The head of the 2 ← 0 band of ⁷Li³²S⁻

For the ¹Σ⁺ state of ⁷Li³²S⁻, let ρ = r/(2.084 Å) > 0 be the scaled bond length and z = 1 − 1/ρ. At rotational quantum number J, in cm⁻¹,

H_J = 0.6746(−d²/dρ² + J(J + 1)/ρ²) + V, V = 146200z² − 109000z³ − 221000z⁴ − 148000z⁵ + 1900000z⁶.

The constant B = 0.6746 belongs to the reduced mass 5.7535 u. V was fitted to CCSD(T)/def2-TZVPPD energies from 1.74 to 2.64 Å (rms error 4 cm⁻¹ about its unrounded minimum) and made to keep a single well outside that range; the rounded numbers define H_J.

Its eigenvalues are E(v, J), v = 0, 1, …. The R branch has lines R(J) = E(2, J + 1) − E(0, J). Find a J at which they stop rising and turn back, and prove it. All claims are about this model, not about experiment.

Bounds, including derived ones, are rounded outwards (lower ones down, upper ones up). Widths come from the rounded bounds, not all of which are printed.

An uncertified grid solution has rotational constants B₀ = 0.67078 and B₂ = 0.65518. With m = J + 1 the lines are then near 1221.94 + 1.32596m − 0.0156m², highest at J ≈ 41.499. The centrifugal term −4Dm³, with D = 0.6746²/146200 = 3.11×10⁻⁶, moves this to 39.53, and the grid's own lines peak at J = 39. A proof needs opposite signs for

R(39) − R(38) = E(2, 40) − E(2, 39) − E(0, 39) + E(0, 38),
R(40) − R(39) = E(2, 41) − E(2, 40) − E(0, 40) + E(0, 39).

Upper bounds alone decide neither. Sharp lower bounds up to v = 2 need a rough one on v = 3. Sturm's theorem gives V ≥ 103000z² on z < 1. This Kratzer potential has the exact levels 103000·(1 − g/n²), with g = 103000/0.6746 = 152683.071 and n = v + ½ + √(g + (J + ½)²). Hence E(3, 38) ≥ 2784.9 (n = 396.138920), E(3, 39) ≥ 2835.1 (n = 396.238235), E(3, 40) ≥ 2886.6 (n = 396.340071) and E(3, 41) ≥ 2939.3 (n = 396.444425).

At J = 40, the 3 functions ρ^(455.2 + k) exp(−447ρ), k = 0, 1, 2, have Ritz values θ = 1404.204, 2008.277, 2600.940, rounded up. The residuals (H − θᵢ)φᵢ of the Ritz vectors have the Gram matrix

G ≈ [112.62, −42.403, 10.121; −42.403, 437.55, −132.46; 10.121, −132.46, 1039.0].

The distances to 2886.6 are d = 1482.4, 878.32, 285.66. Lehmann's lower bounds are the eigenvalues of the matrix form of Temple's formula,

θᵢδᵢⱼ − Gᵢⱼ/√(dᵢdⱼ) ≈ [1404.127, 0.037, −0.016; 0.037, 2007.778, 0.264; −0.016, 0.264, 2597.302],

namely E(0, 40) ≥ 1404.127, E(1, 40) ≥ 2007.777 and E(2, 40) ≥ 2597.302.

The table's first two rows take their upper bounds from ρ^455.2 to ρ^457.2, times exp(−447ρ), and each later row adds one power at either end. Widths of enclosures are relative to 2B = 1.3492, the spacing of lines near the band's origin. Bounds that are not printed are kept to 7 decimals. Lehmann's times leave out optimizing the Kratzer potential and the exponents.

lower bounds | width of E(0, 40) | width of E(2, 40) | R(39) − R(38) | R(40) − R(39) | time
Kratzer | 3750% | 16400% | [−272, 273] | [−272, 273] | 200 ms
Lehmann, 3 functions | 5.7% | 270% | [−3.8, 3.8] | [−3.9, 3.8] | 20 ms
Lehmann, 5 functions | 0.0034% | 257% | [−3.5, 3.6] | [−3.5, 3.5] | 20 ms
Lehmann, 7 functions | 2.2×10⁻⁵% | 0.28% | [0.0161, 0.0238] | [−0.0195, −0.0116] | 30 ms
Lehmann, 9 functions | 7.4×10⁻⁶% | 0.056% | [0.0191, 0.0207] | [−0.0164, −0.0147] | 40 ms
Lehmann, 11 functions | 7.4×10⁻⁶% | 0.00018% | [0.0199338, 0.0199385] | [−0.0154912, −0.0154858] | 40 ms

Both signs are first decided with 7 functions. The last row gives

J | E(0, J) | E(2, J + 1) | R(J)
38 | [1299.6992643, 1299.6992644] | [2548.7526016, 2548.7526037] | [1249.0533372, 1249.0533394]
39 | [1351.2792059, 1351.2792060] | [2600.3524792, 2600.3524816] | [1249.0732732, 1249.0732757]
40 | [1404.1423240, 1404.1423241] | [2653.2001086, 2653.2001114] | [1249.0577845, 1249.0577874]

So the R branch of ⁷Li³²S⁻ turns back at J = 39, about 27.1 cm⁻¹ above the band's origin. The rigid estimate 41.499 is 2 lines too late, and the corrected one, 39.53, is 1 line too late.

Gaps and ratios use the printed bounds unless stated. Intermediate decimals and uncertified values are each rounded from full precision, but the formula for the lines and both estimates of J use the printed constants.